Consistent marginals for the spin-3/2 Ising–Heisenberg comb with single-ion anisotropy

Each cell n ∈ ℤ has spins aₙ and bₙ of length 3/2 (ħ = 1), and

H = Σₙ [aₙ·aₙ₊₁ + 0.5 aᶻₙbᶻₙ − (aᶻₙ)² − (bᶻₙ)²].

Bound the ground-state energy per cell, e, by requiring a cluster's density matrix to look translation invariant.

Gaps and percentages come from the printed, rounded numbers, unless stated otherwise.

On the consecutive sites a₁, b₁, a₂, b₂, a₃ (written a₁…a₃), sharing each term equally among its copies gives

K = (1/2) (a₁·a₂ + a₂·a₃) + (1/4) (aᶻ₁bᶻ₁ + aᶻ₂bᶻ₂) − (1/3) [(aᶻ₁)² + (aᶻ₂)² + (aᶻ₃)²] − (1/2) [(bᶻ₁)² + (bᶻ₂)²],

whose translates add up to H. The lowest sectors of K begin at −7.049 for total Sᶻ = ±½ (155 states), −8.1983 for ±3/2 (135), −6.836 for ±5/2 (101), −6.475 for ±7/2 (65) and −7.118 for ±9/2 (35). So e ≥ −8.1983 (bounds are verified and rounded outwards). Averaged over translations, the true state has the same reduced density matrix (marginal) on a₁b₁a₂ and a₂b₂a₃, and minimizing ⟨K⟩ under that condition raises the bound to −8.1027. To see what matters, each row below requires one more operator to have the same mean on all its copies in the cluster. Each was picked for its gain and simplicity, from up to 13 tried at that step.

operator | copies' means in the previous optimal density matrix | e ≥ | part of the full gain so far | lost if only this row is dropped (from unrounded values)
(aᶻₙ)² | 2.16, 2.07, 2.14 | −8.1075 | 95% | 24%
aᶻₙbᶻₙ | −2.170, −2.160 | −8.1057 | 97% | 3%
bᶻₙaᶻₙ₊₁ | 2.160, 2.172 | −8.1029 | 99.8% | 3%

The multipliers of these conditions add terms that cancel between translates. Rounded, they give the certificate

K′ = 0.5 a₁·a₂ + 0.5 a₂·a₃ − 0.43 aᶻ₁bᶻ₁ + 0.93 aᶻ₂bᶻ₂ − 0.05 (aᶻ₁)² − 0.89 (aᶻ₂)² − 0.06 (aᶻ₃)² − 0.5 (bᶻ₁)² − 0.5 (bᶻ₂)² − 0.45 bᶻ₁aᶻ₂ + 0.45 bᶻ₂aᶻ₃.

The lowest sectors of K′ begin at −8.097 for total Sᶻ = ±½, −8.1032 for ±3/2, −7.958 for ±5/2, −7.991 for ±7/2 and −8.062 for ±9/2. So e ≥ −8.1032. The last row's −8.1029 uses the multipliers before rounding, and the full −8.1027 uses all the conditions, in separate certificates.

Matrix-product states of bond dimension χ give e ≤ −8.090 (χ = 2), −8.0968 (χ = 4) and −8.0969 (χ = 8 to 32). The best product state found has −7.8750, so the correlation energy is about 0.2219. The table's three lower bounds impose no condition, equal means for the terms of H, and equal marginals. The gap from the third to −8.0969 is given relative to the correlation energy.

best cluster tried of each length | states | no condition | terms of H | marginals | gap | time
a₁b₁a₂ | 64 | −8.378 | −8.378 | −8.378 | 127% | 0.08 s
a₁…b₂ | 256 | −8.378 | −8.378 | −8.378 | 127% | 0.2 s
a₁…a₃ | 1024 | −8.1983 | −8.1057 | −8.1027 | 2.6% | 3 s

Hence −8.1027 ≤ e ≤ −8.0969. The lower bound comes from the marginals on a₁…a₃, by a separate certificate that is not printed. On a₁…a₃, operators outside H close 34% of the gap left at −8.1057.

uncertified mean | optimum on 5 spins | trial state
aₙ·aₙ₊₁ | −2.613 | −2.597
aᶻₙbᶻₙ | −2.174 | −2.180
(aᶻₙ)² | 2.153 | 2.160
(bᶻₙ)² | 2.250 | 2.250
bᶻₙaᶻₙ₊₁ | 2.174 | 2.180

The optimum has entropy 1.29 bits on a₁…a₃ but 1.34 on a₁b₁a₂, a drop that no translation-invariant state can have.

With coefficient g on O = (aᶻₙ)² + (bᶻₙ)², equal marginals within a₁…a₃ and freshly optimized trial states with χ ≤ 16 give:

g | e ≥ | e ≤ | product state | gap | ⟨O⟩ at the optimum | in the trial state
−0.25 | −4.838 | −4.819 | −4.500 | 6.0% | 4.277 | 4.311
−0.5 | −5.916 | −5.903 | −5.625 | 4.7% | 4.338 | 4.357
−1 | −8.1027 | −8.0969 | −7.8750 | 2.6% | 4.403 | 4.410
−1.5 | −10.3130 | −10.3097 | −10.1250 | 1.8% | 4.435 | 4.438
−2 | −12.5353 | −12.5332 | −12.3750 | 1.3% | 4.453 | 4.455